Second-order bounds on the dipole moment μ_z of GeH₃⁻

GeH₃⁻ has three equal bonds from Ge, spaced evenly about the z axis at the polar angle ∠HGez, one of them in the yz plane. It has Ge–H = 1.63 Å and ∠HGez = 56°. Ĥ is the Coulomb Hamiltonian of 8 electrons (28 more are frozen) in 7 orbitals: 7a₁² 5e⁴ 8a₁² of Hartree–Fock (RHF) in aug-cc-pVDZ, and the 3 virtual combinations closest to the STO-3G space. Its rounded integrals define a finite-basis problem, not the continuum one. Energies are in Eh, with totals counted from E(RHF) = −2077.050 Eh. The Fock levels are 7a₁ −0.461 (61% on Ge), 5e −0.205 (65% on H), 8a₁ −0.082 (83% on Ge), 6e 0.573 (66% on Ge) and 9a₁ 0.721 (55% on Ge). Percentages are uncertified weights of orbitals on sets of like atoms and, below, of vectors in excitations i → a of the RHF determinant (only the largest are listed).

ψ is the lowest of 260 ¹A′ states (in Cs), and A is the dipole moment μ_z, Σqz over all charges q, about the centre of nuclear charge (in D). Operators are projected on these states. Enclose ⟨A⟩ in ψ with a width quadratic in the error of the trial states φ: the normalized Møller–Plesset wavefunctions through a given order. A sharp floor under the second level may be used. Bounds are rounded outwards. Widths are taken from the printed bounds; other table entries, intermediate steps and diagnostics use unrounded values.

As exceptions, shares of the width and ratios quoted in the text come from the printed numbers. The bound s on the sine of φ's angle to ψ is rounded up.

The one-electron matrix of A has the rounded eigenvalues −4.44, −4.12 (×2), −2.66, 0.67 (×2), 4.05, and the frozen electrons add 10.46. Filling the unrounded ones from either end with 4 pairs gives A₋ = −20.3 ≤ A ≤ A₊ = 16. The second ¹A′ level (87% 8a₁ → 6e), rounded down, is β = 0.367. A verified Cholesky factorization of Ĥ − β plus a rank-one term proves that only ψ lies below it (this step needs the whole matrix, and is not timed below). Let E and a be the means in φ, r = (Ĥ − E)φ, σ = ‖r‖ and f = (A − a)φ. By Temple and Eckart, the sine of φ's angle to ψ is at most s = σ/√(σ² + (β − E)²).

For x ⊥ φ, subtracting [Ĥ, |x⟩⟨φ| − |φ⟩⟨x|] from A leaves ⟨A⟩ unchanged since ψ is an eigenstate (the hypervirial theorem). In φ, the mean becomes a′ = a − 2⟨r, x⟩ and the spread ρ = ‖f − Kx‖, where K is Ĥ − E projected off φ. Splitting ψ along and across φ then puts ⟨A⟩ between a′ ∓ 2sρ + s²(A∓ − a′ ∓ 2σ‖x‖), and solving Kx ≈ f removes the term linear in s.

Order 3 has E = −0.0403 and σ = 0.01366, so s = 0.01366/√(0.01366² + 0.4073²) ≈ 0.0336. It has a = −0.4617, ‖f‖ = 4.445 and ⟨r, f⟩ = −0.00684. On f, K has mean 0.59663 and root mean square 0.59950, so the best multiple is x = (0.59663/0.59950²) f = 1.66 f, with ρ = 4.445×√(1 − (0.59663/0.59950)²) ≈ 0.434. With x minimizing ρ among m vectors f, Kf, …:
m | ms | ρ | ‖x‖ | a′ | 2sρ | lower | upper
0 | – | 4.45 | 0 | −0.4617 | 0.298 | −0.79 | −0.14
1 | 0.8 | 0.434 | 7.38 | −0.4390 | 0.0291 | −0.491 | −0.391
2 | 2 | 0.124 | 7.49 | −0.4372 | 0.00830 | −0.469 | −0.410
4 | 4 | 0.0227 | 7.50 | −0.4371 | 0.00152 | −0.462 | −0.416
8 | 7 | 0.00123 | 7.50 | −0.4369 | 8.25×10⁻⁵ | −0.460 | −0.418
16 | 9 | 3.87×10⁻⁷ | 7.50 | −0.4369 | 2.60×10⁻⁸ | −0.460 | −0.418

At m = 4 the bounds are −0.4371 − 0.00152 − 0.00112×(19.86 + 0.21) and −0.4371 + 0.00152 + 0.00112×(16.44 + 0.21). The two terms in ρ are then 6.6% of the width, against 92% at m = 0. The last x is 73% 5e → 6e and 21% 8a₁ → 9a₁, and its largest contributions to a′ − a are 0.017 (5e → 6e), 0.0077 (5e² → 6e²) and −0.0053 (8a₁ → 9a₁).

Diagonalization gives −0.43678, from which these errors are counted. Each row uses the first m within 15% of its best width, and the last column divides its width by 0.120, the distance from RHF's −0.557 to the uncertified true −0.437 (A₋ or A₊ marks a bound no better than that):
φ | dimension | σ | s | error of a | of the last a′ | width at m = 0 | m used | lower | upper | relative width
RHF | 1 | 0.213 | 0.503 | −0.12 | −0.016 | 20 | 2 | −7 | 6 | 110
order 1 | 51 | 0.0764 | 0.187 | −0.11 | −0.0016 | 4.8 | 2 | −1.3 | 0.3 | 13
order 2 | 222 | 0.0316 | 0.0775 | −0.055 | −0.00037 | 1.7 | 4 | −0.57 | −0.33 | 2.0
order 3 | 260 | 0.0137 | 0.0336 | −0.025 | −8.3×10⁻⁵ | 0.65 | 4 | −0.462 | −0.416 | 0.38
order 4 | 260 | 0.00598 | 0.0147 | −0.011 | −1.8×10⁻⁵ | 0.28 | 8 | −0.4412 | −0.4332 | 0.067
order 6 | 260 | 0.00114 | 0.00280 | −0.0017 | −8.4×10⁻⁷ | 0.051 | 8 | −0.43695 | −0.43664 | 0.0026

From order 1 to order 6, s falls 67-fold, the plain width 94-fold and the corrected one 5200-fold. The RHF value, −0.557475, is first excluded by order 3, and order 6 proves that correlation in this space raises ⟨A⟩ by 0.12052 to 0.12084 D. ⟨A⟩ is negative, as order 2 is the first to prove. Of the uncertified shift, 0.120, changes of occupation (chiefly 7a₁ −0.010, 5e −0.048, 8a₁ −0.016, 6e +0.053 and 9a₁ +0.022) supply 0.019. The other 0.101 is off-diagonal, A_pq times the density matrix, with its largest terms from 5e–6e (4×2.14×0.0124 ≈ 0.11), 8a₁–9a₁ (2×1.60×(−0.0112) ≈ −0.036) and 7a₁–8a₁ (2×3.20×0.00457 ≈ 0.029).

Changing Ge–H from 1.63 Å, with new orbitals, order 6 gives:
Ge–H | RHF | range | s | m | ρ | a′ | lower | upper
1.40 Å | 1.1 | [−18.6, 15.6] | 0.0016 | 8 | 0.00047 | 1.178840 | 1.178790 | 1.178877
1.90 Å | −2.68 | [−22, 16.7] | 0.0050 | 8 | 0.0015 | −2.42161 | −2.42212 | −2.42111
2.20 Å | −4.99 | [−23.8, 18] | 0.0084 | 8 | 0.0041 | −4.4349 | −4.4364 | −4.4332
2.60 Å | −7.72 | [−26.1, 20.3] | 0.016 | 8 | 0.011 | −6.511 | −6.517 | −6.504

So ⟨A⟩ falls at each step from 1.40 Å to 2.60 Å, and it has opposite signs at 1.40 Å and 1.63 Å.